An electron in a spherical cavity with a metal wall: local-energy bounds

In effective atomic units, H = −½∇² − 0.5/(1 − r²) acts in the 3D continuum region r < 1, with ψ = 0 at r = 1. The potential is the attraction to the electron's image in the grounded wall. Bound E, the lowest level with ℓ = 0, from both sides. Levels are counted within that sector.

Bounds are rounded outwards (lower ones down, upper ones up). Gaps come from the printed numbers.

Put r = x and write the radial function as f(x). On 0 < x < 1,
  Hf = [−(x − x³)f″ − (2 − 2x²)f′ − x f]/(2x − 2x³).
The boundary condition is f(1) = 0. If f > 0 inside, E lies between the extremes of the local energy e = Hf/f (Barta). For e to stay finite, f needs f′(0) = 0 and f″(1) = −(3/2)f′(1).

For f = a₀ + a₁x + a₂x² + a₃x³ that means a₁ = 0, a₀ + a₁ + a₂ + a₃ = 0 and 3a₁ + 10a₂ + 21a₃ = 0, so f = 11 − 21x² + 10x³ = (1 − x)(11 + 11x − 10x²). Then e = (115 + 110x)/(22 + 44x + 2x² − 20x³), which is least near x = 0.56 and greatest at x = 0, so 4.03 ≤ E ≤ 115/22.

Degree 5 allows:
  f = (1 − x)(18 + 18x − 10x² − 11x³ + 5x⁴) = 18 − 28x² − x³ + 16x⁴ − 5x⁵,
  f′ = −56x − 3x² + 64x³ − 25x⁴,
  f″ = −56 − 6x + 192x² − 100x³,
  (2x − 2x³)·Hf = 150x + 12x² − 460x³ + 139x⁴ + 304x⁵ − 145x⁶,
  e = (150 + 312x + 14x² − 145x³)/(36 + 72x + 16x² − 42x³ − 12x⁴ + 10x⁵).
Expand both polynomials in x^j(1 − x)^(5 − j):
j | numerator | denominator | ratio
0 | 150 | 36 | 4.167
1 | 1062 | 252 | 4.214
2 | 2762 | 664 | 4.160
3 | 3269 | 798 | 4.096
4 | 1750 | 420 | 4.167
5 | 331 | 80 | 4.138
The denominators are positive, so f has no other zero and e is a weighted mean of the ratios. Rows 3 and 1, rounded outwards, prove 4.096 ≤ E ≤ 4.215. Subdivision sharpens that to 4.137 ≤ E ≤ 4.184, with e least at x = 1.

Degree 7 does better:
  f = (1 − x)(140 + 140x − 77x² − 77x³ + 16x⁴ + 20x⁵ − 6x⁶) = 140 − 217x² + 93x⁴ + 4x⁵ − 26x⁶ + 6x⁷,
  f′ = −434x + 372x³ + 20x⁴ − 156x⁵ + 42x⁶,
  f″ = −434 + 1116x² + 80x³ − 780x⁴ + 252x⁵,
  (2x − 2x³)·Hf = 1162x − 2945x³ − 120x⁴ + 2859x⁵ − 220x⁶ − 1066x⁷ + 330x⁸,
  e = (1162 + 2324x + 541x² − 1362x³ − 406x⁴ + 330x⁵)/(280 + 560x + 126x² − 308x³ − 122x⁴ + 72x⁵ + 28x⁶ − 12x⁷).
Expand both polynomials in x^j(1 − x)^(7 − j):
j | numerator | denominator | ratio
0 | 1162 | 280 | 4.15000
1 | 10458 | 2520 | 4.15000
2 | 38887 | 9366 | 4.15193
3 | 76873 | 18522 | 4.15036
4 | 86706 | 20906 | 4.14742
5 | 55612 | 13398 | 4.15077
6 | 18777 | 4524 | 4.15053
7 | 2589 | 624 | 4.14904
Rows 4 and 2, rounded outwards, prove 4.14742 ≤ E ≤ 4.15194. Subdivision sharpens that to 4.14903 ≤ E ≤ 4.15056, with e least at x = 1.

The next level in the sector is Δ ≈ 14.6 higher. Polynomials fitted to flatten e about a numerical solution's energy, checked exactly, give:
degree | lower | upper | gap/Δ | seconds
5 | 4.133 | 4.167 | 0.0023 | 0.008
7 | 4.14978 | 4.15015 | 2.5e-5 | 0.01
9 | 4.1499586 | 4.1499612 | 1.8e-7 | 0.01

At E ≈ 4.150 the eigenfunction's series begins 1 − 1.55x² + 0.671x⁴, and f/140 begins 1 − 1.55x² + 0.664x⁴ + 0.0286x⁵. The printed f of degree 7 has ⟨r⟩ ≈ 0.5068, against 0.5068 for the eigenfunction (both uncertified). Its bounds are 1.0e-4 Δ apart, while its mean energy agrees with E to 1e-8 Δ.

The sector's lowest level of H + gr² is concave in g, with slope ⟨r²⟩. Local-energy bounds put it above 4.178922 at g = 0.1, above 4.120951 at g = −0.1 and below 4.149960 at g = 0. The two chords give 0.28962 ≤ ⟨r²⟩ ≤ 0.29009.